Cutting an acyclic C₁₄H₁₆ non-Kekulé diradical into fragments: lower bounds in the Hubbard model

The molecule is C₁₄H₁₆, with the SMILES [CH2]C=CC(=CC=C)C=C([CH2])C(=C)C=C. Its 14 carbons, numbered in that order, have one π orbital each, and the 13 bonds are 1–2–…–7, 8–9–10, 11–12, 13–14, 4–8, 9–11 and 11–13. The Hamiltonian is H = −t Σ hᵢⱼ + U Σ nᵢ↑nᵢ↓, where hᵢⱼ = Σσ (c†ᵢσ cⱼσ + h.c.) hops along a bond. Here t = 1 and U = 12, so energies are in units of t.

We bound E₀, the lowest energy of this finite lattice model with 14 π electrons, using interacting pieces of at most six atoms.

Bounds are rounded outwards (lower ones down, upper ones up). Gaps and percentages come from the printed numbers.

From above, the best determinant found, with Sᶻ = 1, gives −2.149 and a matrix-product state of bond dimension 200 gives E₀ ≤ −2.927, with a hopping energy of −5.71. For a lower bound, put xᵢ = nᵢ − 1 and qᵢ = xᵢ²/2. Since Σxᵢ = 0, the on-site terms equal 12Σqᵢ. If H is cut into pieces, E₀ is at least the sum of their lowest eigenvalues, each taken over all electron numbers N and spins S (Anderson's bound).

Start with the bonds. Each term is shared equally among those of the 13 pieces that contain it. Like pieces share a row.

piece | how many | N, S | energy ≥
−h₁₂ + 12q₁ + 6q₂ | 3 | 2, 0 | −0.42443
−h₂₃ + 6(q₂ + q₃) | 2 | 2, 0 | −0.60556
−h₃₄ + 6q₃ + 4q₄ | 5 | 2, 0 | −0.70157
−h₉,₁₀ + 4q₉ + 12q₁₀ | 2 | 2, 0 | −0.47214
−h₉,₁₁ + 4(q₉ + q₁₁) | 1 | 2, 0 | −0.82843

So E₀ ≥ −3×0.42443 − 2×0.60556 − 5×0.70157 − 2×0.47214 − 0.82843 = −7.76497. The pieces' ground states disagree: ⟨q₉⟩ is 0.026 in {9, 10} but 0.073 in {9, 11} (the symmetry-averaged trial state has 0.024). Moving a little of a term to the piece where it contributes the higher energy raises the sum.

The next table tunes the shares, then adds a free-electron piece that spans the whole graph (its minimum is −Σ|one-electron levels|), and then lets overlapping pieces trade terms Sᵢ·Sⱼ, xᵢxⱼ and longer hops that cancel in the sum. A piece that lies inside a larger one is dropped.

pieces | how many | atoms in each | equal | tuned | free piece | trades | gap/hopping energy | seconds
bonds | 13 | 2 | −7.765 | −7.397 | −7.397 | −7.397 | 78% | 1.7
stars (an atom and its neighbours) | 9 | 3–4 | −4.348 | −3.300 | −3.300 | −3.197 | 4.7% | 4.3
connected triples | 15 | 3 | −4.730 | −3.838 | −3.838 | −3.749 | 14% | 7.7
connected sets of four | 19 | 4 | −4.683 | −3.221 | −3.221 | −3.101 | 3.0% | 24
bonds with all their neighbours | 8 | 4–6 | −4.067 | −3.104 | −3.104 | −3.025 | 1.7% | 19

For the bonds with all their neighbours, the three steps remove 84%, 0% and 7% of the equal shares' gap.

Here is a whole certificate on the bonds with all their neighbours, with the shares from the column “tuned” rounded. Copies are images under the symmetry (1↔7, 2↔6, 3↔5). A piece's slack is its mean in the symmetry-averaged trial state less its bound.

piece | copies | N, S | energy ≥ | slack
−h₁₂ − 0.87h₂₃ − 0.27h₃₄ + 12q₁ + 12.03q₂ + 7.53q₃ − 0.09q₄ | 2 | 3, 1/2 or 5, 1/2 | −0.534 | 0.026
−0.13h₂₃ − 0.32h₃₄ − 0.19h₄₅ − 0.18h₄₈ − 0.03q₂ + 3.66q₃ + 3.85q₄ + 0.37q₅ + 0.33q₈ | 2 | 5, 1/2 | −0.191 | 0.026
−0.22(h₃₄ + h₄₅) − 0.42h₄₈ − 0.17h₈₉ + 0.44(q₃ + q₅) + 4.54q₄ + 4.93q₈ − 0.05q₉ | 1 | 4, 1 or 6, 1 | −0.247 | 0.039
−0.22h₄₈ − 0.56(h₈₉ + h₉,₁₀) − 0.26h₉,₁₁ − 0.06q₄ + 6.33(q₈ + q₉) + 6.78q₁₀ + 0.11q₁₁ | 1 | 5, 1/2 | −0.367 | 0.027
−0.27h₈₉ − 0.44h₉,₁₀ − 0.43h₉,₁₁ − 0.42h₁₁,₁₂ − 0.18h₁₁,₁₃ + 0.08q₈ + 5.74q₉ + 5.22q₁₀ + 4.56q₁₁ + 5.55q₁₂ − 0.02q₁₃ | 1 | 6, 0 | −0.395 | 0.013
−0.31h₉,₁₁ − 0.58h₁₁,₁₂ − 0.82h₁₁,₁₃ − h₁₃,₁₄ − 0.02q₉ + 7.33q₁₁ + 6.45q₁₂ + 12.02q₁₃ + 12q₁₄ | 1 | 5, 1/2 | −0.655 | 0.004

So E₀ ≥ −2×0.534 − 2×0.191 − 0.247 − 0.367 − 0.395 − 0.655 = −3.114. The slacks of all copies add up to 0.187, which is this certificate's gap, and 28% of that lies in the piece on {1, 2, 3, 4} and its image. The best entry in the table of all the cuts gives −3.025 ≤ E₀ ≤ −2.927.